Casimir bounds for spins 3/2 on a heptagonal antiprism

All 14 sites have spin s = 3/2. H = Σ J Sᵢ·Sⱼ over 28 bonds:
J = 1 on the path 1–2–…–14, 1–7, 1–8, 1–9, 2–9, 2–10, 3–10, 3–11, 4–11, 4–12, 5–12, 5–13, 6–13, 6–14, 7–14, 8–14
Bound E₀, the lowest of its 2.7×10⁸ energies, by splitting H into solvable pieces.

Bounds are rounded outwards (lower ones down, upper ones up). Gaps, the slack and its shares come from the printed numbers.

If H is a sum of pieces, E₀ is at least the sum of their lowest eigenvalues. S(A) sums the spins on the sites A, so S(A)² = Σ s(s+1) + 2Σ Sᵢ·Sⱼ. Two such spins of sizes a and b, coupled to c (written a ⊗ b → c), have S(A)·S(B) = [c(c+1) − a(a+1) − b(b+1)]/2. Images are under the 28 symmetries generated by (1 2)(3 7)(4 6)(8 10)(11 14)(12 13), (1 7 6 5 4 3 2)(8 14 13 12 11 10 9) and (1 8 7 14 6 13 5 12 4 11 3 10 2 9).

Minimizing each bond, E₀ ≥ −28×(3/2)×(3/2 + 1) = −105. That would need S₁·S(2,7,8,9) = −4×3.75 = −15, below its minimum −10.5.

A star is a site with some of its neighbours. A linear program shares the couplings among stars:
  0.5 S₁·S(2,7,8,9) ≥ −0.5×(3/2)×(6 + 1) = −5.25 [14 images]
Pairs in several pieces get their full J: 2×0.5 = 1 on 1–2, 1–8 (and pairs equivalent by symmetry). So E₀ ≥ −14×5.25 = −73.5. No weights do better: ⟨Sᵢ·Sⱼ⟩ = −3 on 1–2; −2.25 on 1–8 (and images) obeys all such inequalities at this energy. But it makes S(1,2,9)² = 11.25 + 2×(−3 − 2×2.25) = −3.75, below its minimum 0.75.

Adding triangles:
  0.25 S₁·S(2,7) ≥ −0.25×(3/2)×(3 + 1) = −1.5 [14 images]
  0.25 S(1,2,9)² ≥ 0.25×(1/2)×(3/2) = 0.1875 [14 images]
Pairs in several pieces get their full J: 0.5 + 2×0.25 = 1 on 1–2; 2×0.5 = 1 on 1–8 (and pairs equivalent by symmetry). Subtract the squares' s(s+1) terms, 10.5×3.75 = 39.375. So E₀ ≥ −14×1.5 + 14×0.1875 − 39.375 = −57.75. Bicliques such as S(1,8)·S(7,9) gain nothing.

S(A)², S(B)² and S(A)·S(B) commute, so mixed pieces are solvable too, bonded or not:
  −(23/500) S₁·S(3,8,9,10,14) + (1/100) S(3,8,9,10,14)² is least at 3/2 ⊗ 5/2 → 4: −(23/500)×(15/4) + (1/100)×(35/4) = −17/200 [28 images]
  −(3/500) S(1,2,3)·S(4,5,12) + (1/500) S(1,2,3)² + (3/1000) S(4,5,12)² is least at 9/2 ⊗ 9/2 → 9: −(3/500)×(81/4) + (1/500)×(99/4) + (3/1000)×(99/4) = 9/4000 [28 images]
  −(1/125) S(1,8)·S(2,6,10,14) + (3/500) S(1,8)² + (1/500) S(2,6,10,14)² is least at 0 ⊗ 0 → 0: −(1/125)×0 + (3/500)×0 + (1/500)×0 = 0 [14 images]
  (9/25) S₁·S(2,7,8,9) + (17/250) S(2,7,8,9)² is least at 3/2 ⊗ 3 → 3/2: (9/25)×(−6) + (17/250)×12 = −168/125 [14 images]
  −(3/500) S₁·S(3,4,9,10) + (1/500) S(3,4,9,10)² is least at 3/2 ⊗ 2 → 7/2: −(3/500)×3 + (1/500)×6 = −3/500 [28 images]
  −(1/50) S(1,8)·S(2,3,10) + (1/250) S(1,8)² + (3/250) S(2,3,10)² is least at 3 ⊗ 5/2 → 11/2: −(1/50)×(15/2) + (1/250)×12 + (3/250)×(35/4) = 3/1000 [28 images]
  −(1/125) S₁·S₁₀ ≥ −(1/125)×(3/2)×(3/2) = −9/500 [14 images]
  −(8/125) S₁·S₁₂ ≥ −(8/125)×(3/2)×(3/2) = −18/125; likewise S₂·S₁₃, S₃·S₁₄, S₄·S₈, S₅·S₉, S₆·S₁₀ and S₇·S₁₁
Pairs in several pieces get their full J: 2×9/25 + 17/125 + 2×3/125 + 6×1/50 + 2×3/500 + 8×1/250 − 2×3/500 − 2×1/125 − 2×1/50 = 1 on 1–2; 17/125 + 4×1/50 + 2×1/250 − 6×3/500 − 2×1/125 − 4×1/50 − 2×23/500 = 0 on 1–3; 2×1/50 + 2×1/250 − 8×3/500 = 0 on 1–4; 2×9/25 + 2×17/125 + 4×3/125 + 2×1/50 + 3/250 + 2×1/125 + 4×3/500 + 4×1/250 − 2×3/500 − 4×23/500 = 1 on 1–8; 2×17/125 + 2×1/50 + 4×1/250 − 4×3/500 − 5×1/125 − 4×1/50 − 4×23/500 = 0 on 1–10; 2×1/50 + 3×1/250 − 2×3/500 − 2×1/50 = 0 on 1–11; 4×1/50 + 2×1/250 − 4×3/500 − 8/125 = 0 on 1–12 (and pairs equivalent by symmetry). Subtract the squares' s(s+1) terms, (1841/250)×(15/4) = 5523/200. So E₀ ≥ −28×17/200 + 28×9/4000 − 14×168/125 − 28×3/500 + 28×3/1000 − 14×9/500 − 7×18/125 − 5523/200 = −12523/250.

Any state's mean energy bounds E₀ from above. A collinear state with 2, 4, 6, 8, 10, 12 down frustrates 1–7, 1–9, 2–10, 3–11, 4–12, 5–13, 7–14, 13–14 and gives −20×2.25 + 8×2.25 = −27. In a coupled state Sᵢ acts as gᵢS(A) (projection theorem), with g = 1 at first. Joining A to B adds the energy K times the product S(A)·S(B), where K = Σ J gᵢgⱼ over the bonds between them:
  Align S(1,10) to 3: g = 1/2.
  Align S(2,11) to 3: g = 1/2.
  Align S(3,12) to 3: g = 1/2.
  Align S(4,13) to 3: g = 1/2.
  Align S(5,14) to 3: g = 1/2.
  Align S(6,8) to 3: g = 1/2.
  S(6,8) with S₇, 3 ⊗ 3/2 → 3/2: product (3.75 − 12 − 3.75)/2 = −6, K = 2×1×(1/2) = 1, energy −6; g scales by (12 − 6)/3.75 = 8/5 and −3/5.
  S(5,14) with S(6,7,8), 3 ⊗ 3/2 → 3/2: product (3.75 − 12 − 3.75)/2 = −6, K = 3×1×(1/2)×(4/5) + 1×(−3/5)×(1/2) = 0.9, energy −5.4; g scales by (12 − 6)/3.75 = 8/5 and −3/5.
  S(1,10) with S₉, 3 ⊗ 3/2 → 3/2: product (3.75 − 12 − 3.75)/2 = −6, K = 2×1×(1/2) = 1, energy −6; g scales by (12 − 6)/3.75 = 8/5 and −3/5.
  S(4,13) with S(5,6,7,8,14), 3 ⊗ 3/2 → 3/2: product (3.75 − 12 − 3.75)/2 = −6, K = 3×1×(1/2)×(4/5) + 1×(−12/25)×(1/2) = 0.96, energy −5.76; g scales by (12 − 6)/3.75 = 8/5 and −3/5.
  S(1,9,10) with S(2,11), 3/2 ⊗ 3 → 3/2: product (3.75 − 3.75 − 12)/2 = −6, K = 3×1×(1/2)×(4/5) + 1×(−3/5)×(1/2) = 0.9, energy −5.4; g scales by (3.75 − 6)/3.75 = −3/5 and 8/5.
  S(1,2,9,10,11) with S(4…8,13,14), 3/2 ⊗ 3/2 → 3: product (12 − 3.75 − 3.75)/2 = 2.25, K = 1×(−12/25)×(−27/125) + 1×(−12/25)×(36/125) + 1×(36/125)×(9/25) + 1×(4/5)×(4/5) = 2216/3125, energy 4986/3125; g scales by 1/2 and 1/2.
  S(1,2,4…11,13,14) with S(3,12), 3 ⊗ 3 → 0: product (0 − 12 − 12)/2 = −12, K = 6×1×(2/5)×(1/2) + 2×1×(−6/25)×(1/2) = 0.96, energy −11.52.
So E₀ ≤ −2×6 − 2×5.4 − 5.76 + 4986/3125 − 11.52 < −38.484, with S = 0.

method | certified E₀ | relative gap to −44.072
28 bonds | ≥ −105.000 | 138%
+ 154 stars | ≥ −73.500 | 67%
+ 14 triangles | ≥ −57.750 | 31%
+ 14 bicliques | ≥ −57.750 | 31%
161 pieces as above | ≥ −50.092 | 14%
best mixed pieces found on pairs, ≤ 6 connected sites, stars or bicliques (<0.1 s) | ≥ −49.838 | 13%
SDP, ⟨O†O⟩ ≥ 0 for O linear in the spins (7 moments, <0.1 s) | ≥ −58.984 | 34%
SDP, O quadratic (194 moments, 0.3 s) | ≥ −45.267 | 2.7%
collinear | ≤ −27.000 | 39%
coupled | ≤ −38.484 | 13%
matrix-product state (80 multiplets kept, S = 0, 3 s) | ≤ −44.072 | 0

Uncertified ⟨Sᵢ·Sⱼ⟩, averaged over images, in the matrix-product state (coupled state in brackets): −2.49 (−2.11) on 1–2, −0.66 (−0.64) on 1–8. The last split's slack, −44.072 + 50.092 = 6.02, divides among its pieces by how far their means in that state (from unrounded correlations) exceed their minima:
piece | mean | minimum | share with images
−0.046 S₁·S(3,8,9,10,14) + 0.01 S(3,8,9,10,14)² | −0.022 | −0.085 | 29%
−0.02 S(1,8)·S(2,3,10) + 0.004 S(1,8)² + 0.012 S(2,3,10)² | 0.052 | 0.003 | 23%
0.36 S₁·S(2,7,8,9) + 0.068 S(2,7,8,9)² | −1.248 | −1.344 | 22%
−0.008 S(1,8)·S(2,6,10,14) + 0.006 S(1,8)² + 0.002 S(2,6,10,14)² | 0.038 | 0 | 9%
−0.006 S(1,2,3)·S(4,5,12) + 0.002 S(1,2,3)² + 0.003 S(4,5,12)² | 0.018 | 9/4000 | 7%
−0.006 S₁·S(3,4,9,10) + 0.002 S(3,4,9,10)² | 0.0025 | −0.006 | 4%
−0.064 S₁·S₁₂ | −0.112 | −0.144 | 4%
−0.008 S₁·S₁₀ | −0.010 | −0.018 | 2%